One biased qubit and two modes with transverse and quadrature coupling

With Pauli matrices X, Y, Z and untruncated oscillators a and b, in units of a's quantum,
H = 0.1X + Z + a†a + b†b + 0.4X(a + a†) + [0.6iYb† + h.c.].
Bound the ground energy E from below, by sums of squares and by constraints on the ground state's moments.

Bounds are rounded outwards (lower ones down, upper ones up). Gaps and percentages come from the printed numbers, unless stated otherwise.

H is real. A Ritz state with up to 8 quanta gives E ≤ −1.18661130, which is S ≈ 0.182 below the uncoupled level at −1.005. Dropping the squares A†A with A = 0.4X + a and A†A with A = 0.6iY + b leaves −0.52 + 0.1X + Z, so E ≥ −1.5250, a gap of 1.9 S.

Any other squares A†A may be dropped too, if what remains acts on the qubit alone. Letting A combine a, a†, b, b† and qubit operators of the same symmetry gives −1.2044, closing 95% of that gap. Further terms in A, the best pair first, with the runners-up in brackets:
Zb and Zb†: −1.1899, 99% closed (in their place, the pair with Za would reach about −1.1956 and that with Xb −1.2042).
Za and Za†: −1.18745, 99.8% closed (in their place, the pair with Xa would reach about −1.18974 and that with Xb −1.18977).

Pruned and rounded, such a certificate is H = R + Σ Qᵢⱼvᵢ†vⱼ, with Q positive semidefinite and given by its lower triangle:
v = (X, iY, Z, a, a†, b, Zb, Zb†),
Q = [0.643; −0.5, 0.437; −0.053, 0.05, 0.008; 0.264, −0.116, 0.014, 0.966; 0.136, −0.116, −0.014, 0, 0.034; 0, 0, 0, 0, 0, 0.001; 0.41, −0.178, −0.02, 0.044, 0.076, 0, 0.918; −0.19, 0.178, 0.02, −0.076, −0.044, 0, 0, 0.081].
Expanding reproduces H's terms with oscillators, here up to adjoints:
Xa: 0.264 + 0.136 = 0.4
iYb: −0.41 − 0.19 = −0.6
a†a: 0.966 + 0.034 = 1
b†b: 0.001 + 0.918 + 0.081 = 1
b: −0.02 + 0.02 = 0
iYa: 0.116 − 0.116 = 0
Za: 0.014 − 0.014 = 0
Xb: −0.178 + 0.178 = 0
Zab: −0.076 + 0.076 = 0
Zb†a: 0.044 − 0.044 = 0
What remains is R = −1.203, so E ≥ −1.203. This short version closes 95% of the first gap.

Allowing every A that is linear in the oscillators is the same as minimizing ⟨H⟩ over moments of degree 2 with all ⟨A†A⟩ ≥ 0, and gives −1.18735. An eigenstate also has ⟨[H, O]⟩ = 0, which that optimum violates. Of the most violated cases, these four gain most, with shares from unrounded bounds:
[H, iYb] = 0.6 + 2Xb − iYb − 0.2Zb − 0.8(Zab + Za†b) has the mean −0.0057. Imposed alone, it closes 1.8% of what is left.
[H, Xb] = 0.6Z − Xb + 2iYb − 1.2(Zb² − Zb†b) has the mean −0.0056. Imposed alone, it closes under 1% of what is left.
[H, Xa] = −0.4 − Xa + 2iYa − 1.2(Zab − Zb†a) has the mean 5.3e-4. Imposed alone, it closes under 1% of what is left.
[H, Zb] = −0.6X − 0.2iYb − Zb − 0.8i(Yab + Ya†b) + 1.2(Xb² − Xb†b) has the mean 5.0e-4. Imposed alone, it closes under 1% of what is left.
A ground state has ⟨O†[H, O]⟩ ≥ 0 as well, since O cannot lower its energy. The cases that limit the fourth moments are
O = a²: ⟨0.8Xa†²a + 2a†²a²⟩ ≤ 0.
O = ab: ⟨0.6iYa†b†a + 0.4Xa†b†b + 2a†b†ab⟩ ≤ 0.
O = b²: ⟨1.2iYb†²b + 2b†²b²⟩ ≤ 0.

In the table O runs over the products whose commutator fits the degree, and ⟨Oᵢ†[H, Oⱼ]⟩ is a positive matrix.
constraints | moments | lower bound | gap/S | time
degree 2: squares | 32 | −1.18735 | 0.0041 | 10 ms
and [H, O] | 32 | −1.18701 | 0.0022 | 10 ms
and O†[H, O] | 32 | −1.18701 | 0.0022 | 20 ms
degree 4: squares alone | 145 | −1.18735 | 0.0041 | 70 ms
and O†[H, O] for O = a², ab, b² | 145 | −1.1866142 | 1.6e-5 | 60 ms
and [H, O] | 145 | −1.1866131 | 9.9e-6 | 70 ms
and O†[H, O] | 145 | −1.18661132* | 1.1e-7 | 0.1 s
*Proved, but the solver was too inaccurate to tell whether these constraints give more.
Squares of degree 4 alone gain nothing, as their quartic terms cannot cancel. The solver's residuals are bounded with the ground state's ‖aᵏψ‖ ≤ 0.4ᵏ and ‖bᵏψ‖ ≤ 0.6ᵏ, which follow from taking those powers for O. Maximizing ⟨H⟩ under the last row's constraints gives E ≤ −1.1866112 with no trial state.

With ⟨H⟩ held below the Ritz bound, the sixth row encloses these moments of the equal mixture of ground states:
moment | first row's optimum (uncertified) | proved
⟨X⟩ | −0.108 | [−0.1081, −0.1080]
⟨Z⟩ | −0.875 | [−0.8762, −0.8761]
⟨Xa⟩ | −0.134 | [−0.1333, −0.1332]
⟨iYb⟩ | 0.232 | [0.2279, 0.2280]
⟨a²⟩ | 0.054 | [0.0533, 0.0534]
⟨a†a⟩ | 0.021 | [0.0204, 0.0205]
⟨b†b⟩ | 0.062 | [0.0600, 0.0601]